Certifying the spin gap of the anion of pyridazine in the Pariser–Parr–Pople model

The neutral parent is C₄H₄N₂, with the SMILES c1ccnnc1. Its six heavy atoms, numbered in that order, have one π orbital each, and the six bonds are 1–2–3–4–5–6 and 1–6. The Hamiltonian is H = −t Σ hᵢⱼ + Σ εᵢnᵢ + U Σ nᵢ↑nᵢ↓ + Σ Vᵢⱼ(nᵢ − 1)(nⱼ − 1), where hᵢⱼ = Σσ (c†ᵢσ cⱼσ + h.c.) hops along a bond. Here t = 2.4 eV and U = 11.26 eV. The site energy εᵢ is −2 eV on nitrogens 4 and 5, and 0 elsewhere. The geometry is idealized as flat, with bonds of 1.4 Å and regular rings. The last sum has each pair of atoms once. At r Å apart, Vᵢⱼ is Ohno's form U/√(1 + (Ur/14.4)²) rounded to 0.01 eV, which at the shortest distances gives 7.59 eV at 1.40 Å, 5.25 eV at 2.425 Å and 4.68 eV at 2.80 Å.

For seven π electrons in this finite lattice model, E(S) is the lowest energy with total spin S. Which spin lies lowest, and by how much?

Bounds are rounded outwards (lower ones down, upper ones up). Gaps and percentages come from the rounded numbers.

The Hückel levels are −5.802, −3.145, −2.861, 1.289, 2.147 and 4.372 eV, so seven free electrons leave an open shell, with one in the orbital at 1.289 eV. Atom by atom, the frontier orbital is (0.42, −0.42, −0.20, 0.53, −0.53, 0.20) at 1.289 eV.

S | multiplets | free electrons | E(S) ≤ (numerical eigenvector)
1/2 | 210 | −22.33 | −7.879
3/2 | 84 | −17.32 | −3.918
5/2 | 6 | −9.80 | 1.459

The trial states suggest Δ = E(3/2) − E(1/2) ≈ 3.961 eV, but a positive lower bound on Δ needs a lower bound on E(3/2) above −7.879 eV. We minimize ⟨H⟩ over moments for which ⟨A†B⟩ is a positive semidefinite matrix, and verify the dual solution in interval arithmetic. The sector enters as ⟨A†Z⟩ = 0 for Z = Σnᵢ − 7 and the total Sᶻ − S and S⁺, which annihilate a multiplet's top state. Operators that lead to an impossible sector are set to annihilate the state. Moments are averaged over the symmetry (1↔2, 3↔6, 4↔5). Rung 0 draws A and B from 1, cᵢσ, nᵢ, nᵢ↑nᵢ↓, cᵢ↑cᵢ↓ and the spins Sᵢ, and each later rung adds a family, all together with adjoints, spin-rotated images and i ↔ j.

rung | added | moments | seconds | E(1/2) ≥ | E(3/2) ≥ | Δ ≥ | Δ ≤
0 | – | 117 and 117 | 0.1 | −11.830 | −7.029 | 0.850 | 7.912
1 | nᵢ↓cᵢ↑ on the 6 atoms | 165 and 165 | 0.2 | −10.445 | −6.199 | 1.680 | 6.527
2 | c†c and cc on all 15 pairs (the D, Q and G conditions) | 615 and 615 | 4.4 | −7.997 | −3.941 | 3.938 | 4.079
3 | Sᶻᵢcⱼ↑ + S⁻ᵢcⱼ↓ on the 6 bonds | 721 and 721 | 5.1 | −7.996 | −3.941 | 3.938 | 4.078
4 | nᵢcⱼ↑ on the 6 bonds | 917 and 917 | 7.6 | −7.989 | −3.940 | 3.939 | 4.071
5 | c†ⱼ↓cᵢ↑cᵢ↓ on the 6 bonds | 1179 and 1179 | 9.7 | −7.973 | −3.939 | 3.940 | 4.055
6 | Sᶻᵢcₖ↑ + S⁻ᵢcₖ↓ on the 6 pairs i, k two bonds apart | 1509 and 1509 | 16 | −7.962 | −3.937 | 3.942 | 4.044

Rung 0 is the first to prove Δ > 0, and the last bracket is 2.6% as wide as the expected gap. For the other spins, a certified diagonalization gives E(5/2) ≥ 1.458 eV. So the ground state is a doublet, and these bounds put every other spin at least 3.942 eV higher. Here the sectors are small enough for verified Cholesky factorizations of H − E. With the numerical eigenvectors they give −7.8798 ≤ E(1/2) ≤ −7.8797 eV and −3.9187 ≤ E(3/2) ≤ −3.9186 eV, so 3.9610 ≤ Δ ≤ 3.9612 eV. The differences of each rung's two lower bounds, 4.246, 4.056, 4.055, 4.049, 4.034 and 4.025 eV from rung 1 on, are only estimates. At rung 6, a rotation-invariant mixture with only ⟨S²⟩ ≥ 15/4 has 687 moments and gives E(3/2) ≥ −4.701 eV, a loss of 0.764 eV. Keeping Sᶻ = 3/2 but dropping the condition on S⁺ gives −3.938 eV, a loss of 0.001 eV.

Some uncertified moments at rung 6, beside the symmetry-averaged trial states', are:

moment | S = 1/2, optimum | S = 1/2, trial | S = 3/2, optimum | S = 3/2, trial
⟨Sᶻ₁⟩ | 0.115 | 0.117 | 0.161 | 0.158
⟨Sᶻ₃⟩ | −0.025 | −0.031 | 0.346 | 0.349
⟨Sᶻ₄⟩ | 0.160 | 0.165 | 0.243 | 0.243
⟨h₁₂⟩ | 0.859 | 0.838 | 1.247 | 1.263
⟨h₁₆⟩ | 1.362 | 1.392 | 0.722 | 0.722
⟨h₃₄⟩ | 1.169 | 1.180 | 0.505 | 0.498
⟨h₄₅⟩ | 0.751 | 0.731 | 0.982 | 0.994
electrons per orbital at −3.145 | 1.963 | 1.969 | 1.929 | 1.940
electrons per orbital at −2.861 | 1.928 | 1.932 | 1.058 | 1.046
electrons per orbital at 1.289 | 0.973 | 1.005 | 1.010 | 1.011
electrons per orbital at 2.147 | 0.098 | 0.059 | 0.951 | 0.952
electrons per orbital at 4.372 | 0.059 | 0.052 | 0.091 | 0.086